Classical spins with Kitaev and Dzyaloshinskii–Moriya terms on the pyrochlore lattice, with J₁, K₁ and D₁

The infinite pyrochlore lattice has sites (0,0,0), (1,1,0), (1,0,1), (0,1,1), repeated with periods (2,2,0), (2,0,2) and (0,2,2), with metric R² = x² + y² + z². Each site has a classical unit vector S in three dimensions, and each pair of class 1 has the energy J₁ S·S′ + K₁ S_γS′_γ + D₁ n·(S×S′). For the separation (x, y, z) from S to S′, n is the shortest integer vector along it, and γ is the axis on which n vanishes.

class | R² | example | pairs per site
1 | 2 | (0,0,0) to (1,1,0) | 3

Bound the ground-state energy per site, E₀, for (J₁, K₁, D₁) = (3, −6, −5), (−3, 5, −2), (4, −5, −2) and (−4, −6, −1).

Decimal bounds, including those on singular values, are rounded outwards (lower ones down, upper ones up). Gaps come from the printed bounds.

The Luttinger–Tisza method relaxes |S| = 1 on every site to ⟨|S|²⟩ = 1 on average. The energy is then a quadratic form in Fourier modes, so E₀ ≥ min λ(k), where λ is the lowest eigenvalue of Λ = ½ Σ M e^(ik·r), summed over the separations r from one sublattice to another, with M the matrix of a bond S·MS′. Here k·r = ux + vy + wz, and the sublattices are those of (0,0,0), (0,1,1), (1,0,1) and (1,1,0). The nonzero upper entries are
Λ(1x,2x) = J₁ cos(v+w) + K₁ cos(v+w)
Λ(1x,2y) = Λ(1z,2x) = D₁ i sin(v+w)
Λ(1x,2z) = Λ(1y,2x) = −D₁ i sin(v+w)
Λ(1x,3x) = Λ(1z,3z) = J₁ cos(u+w)
Λ(1x,3y) = Λ(1y,3z) = D₁ i sin(u+w)
Λ(1x,4x) = Λ(1y,4y) = J₁ cos(u+v)
Λ(1x,4z) = Λ(1z,4y) = −D₁ i sin(u+v)
Λ(1y,2y) = Λ(1z,2z) = J₁ cos(v+w)
Λ(1y,3x) = Λ(1z,3y) = −D₁ i sin(u+w)
Λ(1y,3y) = J₁ cos(u+w) + K₁ cos(u+w)
Λ(1y,4z) = Λ(1z,4x) = D₁ i sin(u+v)
Λ(1z,4z) = J₁ cos(u+v) + K₁ cos(u+v)
Λ(2x,3x) = Λ(2y,3y) = J₁ cos(u−v)
Λ(2x,3z) = Λ(2y,3z) = D₁ i sin(u−v)
Λ(2x,4x) = Λ(2z,4z) = J₁ cos(u−w)
Λ(2x,4y) = Λ(2z,4y) = −D₁ i sin(u−w)
Λ(2y,4x) = Λ(2y,4z) = D₁ i sin(u−w)
Λ(2y,4y) = J₁ cos(u−w) + K₁ cos(u−w)
Λ(2z,3x) = Λ(2z,3y) = −D₁ i sin(u−v)
Λ(2z,3z) = J₁ cos(u−v) + K₁ cos(u−v)
Λ(3x,4x) = J₁ cos(v−w) + K₁ cos(v−w)
Λ(3x,4y) = Λ(3x,4z) = −D₁ i sin(v−w)
Λ(3y,4x) = Λ(3z,4x) = D₁ i sin(v−w)
Λ(3y,4y) = Λ(3z,4z) = J₁ cos(v−w)

Symmetric points of the zone, with some exact eigenvalues, are:
k₁ = (0°, 0°, 0°): −J₁ − K₁ (×6), K₁ − J₁ (×3), 3J₁ + K₁ (×3)
k₂ = (90°, 0°, 0°): J₁ − 2D₁, −J₁ (×2), J₁ + 2D₁, and eight more
k₃ = (90°, 45°, 0°)
k₄ = (45°, 45°, 45°)

For (3, −6, −5), the largest singular value of M is at most 10.072 in class 1, so term by term E₀ ≥ −3·10.072 ≥ −30.22.
In floating point, λ = −9, −10.6603, −10.6241, −9.7805 at the symmetric points. The least found is −10.8414, at k = (90°, 19.8°, 19.8°). A grid of N steps along each reciprocal period misses at most B(2π/N)²/8, where B sums bounds on Λ's second derivatives in those phases. With B = 87/4, the grids N = 8, 64, 8192 (refined only where needed, in interval arithmetic) have the least λ = −10.8348, −10.8414, −10.8414, and so prove E₀ ≥ −12.6, −10.868, −10.8415, in 40 s. The eigenvector there would need |S|² = (1.13, 1.13, 0.87, 0.87) on the sublattices.
Noncoplanar spins, optimized in the 8-site cell with periods (2,0,2), (2,0,−2), (0,4,0) (directions not listed), have energies per site, coupling by coupling, of (1.73304, 1.26696, −13.66025) and E ≤ −10.6602. So −10.8415 ≤ E₀ ≤ −10.6602. Relative to the size of the upper bound, the gaps were 183% (terms) and 1.7% (Luttinger–Tisza).

For (−3, 5, −2), the largest singular value of M is at most 5.373 in class 1, so term by term E₀ ≥ −3·5.373 ≥ −16.12.
Here λ = −4, −8.2749, −7.3933, −6.3871 at the symmetric points. The least found is −8.2749, at k₂. With B = 12, the grids N = 8, 64, 8192 each have the least λ = −8.2749, and so prove E₀ ≥ −9.21, −8.290, −8.2750, in 5 s.
Noncoplanar spins, optimized in the 8-site cell with periods (2,0,2), (2,0,−2), (0,4,0) (directions not listed), have energies (−1.98615, −0.84487, −5.44389) and E ≤ −8.2749. So −8.2750 ≤ E₀ ≤ −8.2749. The gaps were 95% (terms) and 0.0012% (Luttinger–Tisza, all from the grid and rounding).

For (4, −5, −2), the largest singular value of M is at most 5.702 in class 1, so term by term E₀ ≥ −3·5.702 ≥ −17.11.
Here λ = −9, −5.7016, −5.1161, −6.2431 at the symmetric points. The least found is −9, at k₁. With B = 51/4, the grids N = 8, 64, 8192 each have the least λ = −9, and so prove E₀ ≥ −9.99, −9.016, −9.0001, in 2 s.
Collinear spins with periods (2,2,0), (2,0,2), (0,2,2), pointing along [0,−1,0] at (0,0,0), (1,0,1); [0,1,0] at (1,1,0), (0,1,1), have energies (−4, −5, 0) and E = −9. So −9.0001 ≤ E₀ ≤ −9. The gaps were 90% (terms) and 0.0011% (Luttinger–Tisza, all from the grid and rounding).

For (−4, −6, −1), the largest singular value of M is at most 10.142 in class 1, so term by term E₀ ≥ −3·10.142 ≥ −30.43.
Here λ = −18, −10.1414, −8.4018, −12.8127 at the symmetric points. The least found is −18.1658, at k = (5.5°, 5.5°, 5.5°). With B = 33/2, the grids N = 8, 64, 8192 have the least λ = −18, −18.1656, −18.16579, and so prove E₀ ≥ −19.3, −18.186, −18.1658, in 10 s.
Parallel spins along (0,1,0) have energies (−12, −6, 0) and E = −18. Coplanar spins at azimuth k·r + φ on the site at r (one φ for each sublattice), with k = (5.4°, 5.4°, 5.4°), φ = (0°, 0°, 0°, 0°), all at polar angle 90° (as whenever none is given), turning right-handedly about (1,1,1) and averaged over a common phase, have energies (−11.89372, −5.94686, −0.32455) and E ≤ −18.1651. So −18.1658 ≤ E₀ ≤ −18.1651. The gaps were 68% (terms) and 0.0039% (Luttinger–Tisza).